Bazley's bounds for two fermions on a ring, with Lorentzian repulsion

Two spin-polarized fermions on a ring have H = ½(p₁² + p₂²) + V, with V = 2/(0.25 + r²) along the chord r, for unit radius. E is the second level with total angular momentum 1.

Bounds are rounded outwards (lower ones down, upper ones up). Gaps come from the printed numbers.

Write the state as f(r) times the free state with momenta 0 and 1. On f, H = 1/2 + K + V, and means ⟨…⟩ have the weight r²/(4 − r²)^(1/2) on [0, 2]. Here Krᵏ = ¼k(k + 2) rᵏ − k(k + 1) rᵏ⁻², so Kr² = −6 + 2r² and Kr⁴ = −20r² + 6r⁴. ⟨Krᵏ⟩ = 0 gives ⟨r²⟩ = 3, ⟨r⁴⟩ = 10, ⟨r⁶⟩ = 35, ⟨r⁸⟩ = 126 and ⟨r¹⁰⟩ = 462.

K has eigenfunctions f₀ = 1, f₁ = 1 − (1/3)r² and f₂ = 1 − r² + (1/5)r⁴, at 0, 2 and 6, and ⟨f₁²⟩ = ⟨1 − (2/3)r² + (1/9)r⁴⟩ = 1 − 2 + 10/9 = 1/9 and ⟨f₂²⟩ = ⟨1 − 2r² + (7/5)r⁴ − (2/5)r⁶ + (1/25)r⁸⟩ = 1 − 6 + 14 − 14 + 126/25 = 1/25. If P projects on the first n, Schwarz's inequality gives Bazley's V ≥ P(PV⁻¹P)⁻¹P. K plus this smaller operator is an n × n matrix with all other levels untouched, so its levels are lower bounds. V⁻¹ = (0.25 + r²)/2 needs
⟨f₀|0.25 + r²|f₀⟩ = ⟨1/4 + r²⟩ = 1/4 + 3 = 13/4
⟨f₀|0.25 + r²|f₁⟩ = ⟨1/4 + (11/12)r² − (1/3)r⁴⟩ = 1/4 + 11/4 − 10/3 = −1/3
⟨f₁|0.25 + r²|f₁⟩ = ⟨1/4 + (5/6)r² − (23/36)r⁴ + (1/9)r⁶⟩ = 1/4 + 5/2 − 115/18 + 35/9 = 1/4
⟨f₀|0.25 + r²|f₂⟩ = ⟨1/4 + (3/4)r² − (19/20)r⁴ + (1/5)r⁶⟩ = 1/4 + 9/4 − 19/2 + 7 = 0
⟨f₁|0.25 + r²|f₂⟩ = ⟨1/4 + (2/3)r² − (6/5)r⁴ + (31/60)r⁶ − (1/15)r⁸⟩ = 1/4 + 2 − 12 + 217/12 − 42/5 = −1/15
⟨f₂|0.25 + r²|f₂⟩ = ⟨1/4 + (1/2)r² − (33/20)r⁴ + (13/10)r⁶ − (39/100)r⁸ + (1/25)r¹⁰⟩ = 9/100.
Normalized, V⁻¹ ≈ [[1.625, −0.5000, 0], [−0.5000, 1.125, −0.5000], [0, −0.5000, 1.125]], which is inverted before rounding.
For n = 2, inverting and adding K gives [[0.7129, 0.3168], [0.3168, 3.0297]], with second eigenvalue 1.8713 + √(1.1584² + 0.3168²) ≈ 3.072 < 6, so E − 1/2 ≥ 3.072.
For n = 3, inverting and adding K gives [[0.742, 0.411, 0.183], [0.411, 3.335, 0.593], [0.183, 0.593, 7.153]], with second eigenvalue 3.301 < 12, so E − 1/2 ≥ 3.300.

Rayleigh–Ritz in the same functions gives upper bounds. Here are the bounds on E − 1/2, with gaps relative to V's shift of this level, about 1.36.
n | lower | upper | gap
2 | 3.072 | 3.577 | 37%
3 | 3.300 | 3.373 | 5.4%
4 | 3.343 | 3.362 | 1.4%
8 | 3.35912 | 3.35932 | 0.015%
16 | 3.359308185 | 3.359308238 | 3.9×10⁻⁶%
32 | 3.35930823659 | 3.35930823660 | 7.4×10⁻¹⁰%
Altogether 3.85930823659 ≤ E ≤ 3.85930823660.